Moment hierarchy for a compass–Γ-type model on a five-coordinated tetragonal net, K = (−1, −1), Γ = −0.3

Spins 1/2 with Pauli matrices σ = (X, Y, Z) sit on an infinite five-coordinated tetragonal net. Its 3D cell has two sites (A1, A2), and A2(0,0,1) is A2 shifted by (0,0,1) cells. Each cell's five bonds form two symmetry classes:
class 1, K₁ = −1: x-bond A1–A2(0,0,1) (making dimers)
class 2, K₂ = −1: y-bonds A1–A2, A1–A2(−1,0,0), A1–A2(0,1,0), A1–A2(−1,1,0) (making sheets)
H = Σ K σᵞᵢσᵞⱼ + Γ Σ (σᵅᵢσᵝⱼ + σᵝᵢσᵅⱼ) counts each bond once, with Γ = −0.3. Here γ is the bond's own axis, and α and β are the other two. Bound the ground-state energy per site, e.

Bounds and proved ranges are rounded outwards (lower ends down, upper ends up). Gaps and percentages come from the printed numbers.

Let k₁, k₂ be the means of ⟨σᵞσᵞ⟩ over each class and g₁, g₂ those of ⟨σᵅσᵝ + σᵝσᵅ⟩ over each class. Then e = −0.5 k₁ − 2k₂ − 0.15 g₁ − 0.6 g₂. Squares give a first bound. Products are symmetrized, so that anticommuting strings cancel, and a string outside H is bounded by ±1.
Call A1 site 0 and A2(0,0,1), A2, A2(−1,0,0), A2(0,1,0), A2(−1,1,0) sites 1 to 5, with T₁ = X₀X₁, T₂ = Y₀Y₂+Y₀Y₃+Y₀Y₄+Y₀Y₅, T₃ = Y₀Z₁+Z₀Y₁ and T₄ = X₀Z₂+X₀Z₃+X₀Z₄+X₀Z₅+Z₀X₂+Z₀X₃+Z₀X₄+Z₀X₅. For V = −4.81 + T₁ + 0.89 T₂ + 0.1 T₃ + 0.31 T₄,
  0 ≤ V² = 23.1361 − 9.62 T₁ − 8.5618 T₂ − 0.962 T₃ − 2.9822 T₄ + T₁² + 1.78 T₁T₂ + 0.2 T₁T₃ + 0.62 T₁T₄ + 0.7921 T₂² + 0.178 T₂T₃ + 0.5518 T₂T₄ + 0.01 T₃² + 0.062 T₃T₄ + 0.0961 T₄².
On average T₁ = k₁, T₂ = 4k₂, T₃ = g₁, T₄ = 4g₂, T₁² = 1, T₁T₂ = 0, T₁T₃ = g₁, T₁T₄ ≤ 4, T₂² ≤ 16, T₂T₃ ≤ 4, T₂T₄ = 4g₂, T₃² = 2 + 2k₁, T₃T₄ ≤ 4 and T₄² ≤ 32 + 8k₂, so −9.6 k₁ − 33.4784 k₂ − 0.762 g₁ − 9.7216 g₂ ≥ −43.3449.
At the same site, for V = 0.21 + T₁ + 0.13 T₂ − 0.6 T₃ − 0.08 T₄,
  0 ≤ V² = 0.0441 + 0.42 T₁ + 0.0546 T₂ − 0.252 T₃ − 0.0336 T₄ + T₁² + 0.26 T₁T₂ − 1.2 T₁T₃ − 0.16 T₁T₄ + 0.0169 T₂² − 0.156 T₂T₃ − 0.0208 T₂T₄ + 0.36 T₃² + 0.096 T₃T₄ + 0.0064 T₄².
On average T₁ = k₁, T₂ = 4k₂, T₃ = g₁, T₄ = 4g₂, T₁² = 1, T₁T₂ = 0, T₁T₃ = g₁, T₁T₄ ≥ −4, T₂² ≤ 16, T₂T₃ ≥ −4, T₂T₄ = 4g₂, T₃² = 2 + 2k₁, T₃T₄ ≤ 4 and T₄² ≤ 32 + 8k₂, so 1.14 k₁ + 0.2696 k₂ − 1.452 g₁ − 0.2176 g₂ ≥ −3.8873.
Multiplying by 0.06019 and 0.06827 and adding gives e ≥ −2.87432 + R, with the remainder R = −0.000004 k₁ − 0.00335 k₂ − 0.00501 g₁ − 0.000002 g₂ (rounded away from zero). Since k₁ ≤ 1, k₂ ≤ 1, g₁ ≤ 2 and g₂ ≤ 2, R ≥ −0.01338. So e ≥ −2.8877.

Any state bounds e from above. These repeat a unit along the given cell vectors, perhaps with commuting or disjoint gates on top, so that interval arithmetic can evaluate them on the infinite lattice.
optimized unit | repeated by | e ≤
two unentangled spins | (1,0,0) (0,1,0) (0,0,1) | −2.0126
two spins with 5 commuting gates exp(−iθSᶻSᶻ), one a bond, in local axes | (1,0,0) (0,1,0) (0,0,1) | −2.0718
one 16-site cluster | (2,0,0) (1,−1,2) (0,2,0) | −2.0677
one 16-site cluster joined by four 4-site gates | (2,−1,2) (1,1,−1) (0,2,0) | −2.0914

The matrix ⟨P†Q⟩ over any list of operators is positive semidefinite in every state. A ground state averaged over symmetries keeps its energy, so entries can be equated under translations and 16 point operations, and many vanish or coincide by spin symmetries and time reversal. Optimizing over the remaining entries, or moments, is a semidefinite program, whose dual certificate is verified in interval arithmetic. The list is centred on A1, with 1 included, and reach is the sum of an operator's sites' distances from the centre, in bonds. For example, with A1, A2(0,0,1), A2, A2(−1,0,0) as sites 0 to 3, the matrix's real part includes
P \ Q | X₀ | X₁ | Z₂ | iZ₀Y₃ | iZ₀Z₁
X₀ | 1 | k₁ | (1/2)g₂ | k₂ | (1/2)g₁
X₁ | k₁ | 1 | ⟨X₁Z₂⟩ | 0 | (1/2)g₁
Z₂ | (1/2)g₂ | ⟨X₁Z₂⟩ | 1 | 0 | 0
iZ₀Y₃ | k₂ | 0 | 0 | 1 | ⟨Z₁Y₃⟩
iZ₀Z₁ | (1/2)g₁ | (1/2)g₁ | 0 | ⟨Z₁Y₃⟩ | 1

rung | operators added (how many) | moments | e ≥ | relative gap to −2.0914 | uncertified k₁, k₂, g₁, g₂ | seconds
1 | X, Y, Z to reach 1 (18); H's own bond strings to reach 1 (15) | 13 | −2.2839 | 9.2% | 0.36, 0.84, 0.70, 0.54 | <0.1
2 | X, Y, Z to reach 2 (66); H's own bond strings to reach 3 (75) | 273 | −2.2839 | 9.2% | 0.36, 0.84, 0.70, 0.54 | <0.1
3 | other Pauli strings on bonds to reach 1 (30) | 273 | −2.1598 | 3.3% | 0.21, 0.90, 0.38, 0.34 | <0.1
4 | products of spins two steps apart to reach 2 (234) | 1144 | −2.1446 | 2.5% | 0.20, 0.90, 0.34, 0.31 | 0.8
5 | three-spin products to reach 2 (270) | 1144 | −2.1325 | 2.0% | 0.19, 0.91, 0.33, 0.29 | 1
6 | X, Y, Z to reach 3 (165); other Pauli strings on bonds to reach 3 (150); three-spin products to reach 3 (810) | 3434 | −2.1152 | 1.1% | 0.15, 0.93, 0.26, 0.24 | 19
Three-spin products live on connected triples.

Starting from rung 5's −2.1325, each group of operators is either dropped or extended by one shell, and the extensions' gains were used to choose rung 6:
operators | e ≥ if dropped | next reach (how many) | moments | e ≥ if extended
X, Y, Z | −2.1325 | 3 (165) | 1955 | −2.1226
H's own bond strings | −2.1359 | 5 (255) | 2787 | −2.1236
other Pauli strings on bonds | −2.1325 | 3 (150) | 1867 | −2.1222
products of spins two steps apart | −2.1432 | not run | – | –
three-spin products | −2.1446 | 3 (810) | 1867 | −2.1162
Dropping three-spin products costs most, 0.0121 or 29% of that rung's gap. Of the extensions that were run, that of three-spin products gains most, 0.0163 or 40% of that rung's gap. Adding other Pauli strings on bonds gained 0.1241 at first, but none of that is lost by dropping them now.

Rung 6 raises the −2.8877 worked out above to −2.1152, with a separate certificate that isn't printed. So −2.1152 ≤ e ≤ −2.0914, which is 0.0788 to 0.1026 below the unentangled state's −2.0126. Diagonalizing 16 sites with periods (2,0,0) (1,−1,2) (0,2,0) gives an uncertified −2.1142. Minimizing and maximizing a mean under rung 5 and e ≤ −2.0914 bounds it too.
symmetry-averaged mean | rung 6, uncertified | best trial state | proved range
k₁ | 0.152 | 0.101 | 0.025 to 0.357
k₂ | 0.929 | 0.950 | 0.777 to 0.983
g₁ | 0.258 | 0.210 | not run
g₂ | 0.237 | 0.181 | 0.084 to 0.513

At other values of Γ, rung 5 and a state with commuting gates, its repeating unit and angles chosen afresh for each row, give these bounds, beside the rung's uncertified means:
Γ | e ≥ | e ≤ | relative gap | k₁ | k₂ | g₁ | g₂
−0.9 | −3.1254 | −2.7849 | 12% | 0.43 | 0.48 | 0.88 | 0.86
−0.7 | −2.7087 | −2.4408 | 11% | 0.39 | 0.57 | 0.86 | 0.77
−0.5 | −2.3558 | −2.2060 | 6.8% | 0.30 | 0.73 | 0.67 | 0.58
−0.1 | −2.0419 | −2.0328 | 0.45% | 0.13 | 0.98 | 0.09 | 0.08
0.1 | −2.0419 | −2.0328 | 0.45% | 0.13 | 0.98 | −0.09 | −0.08
0.5 | −2.3558 | −2.2060 | 6.8% | 0.30 | 0.73 | −0.67 | −0.58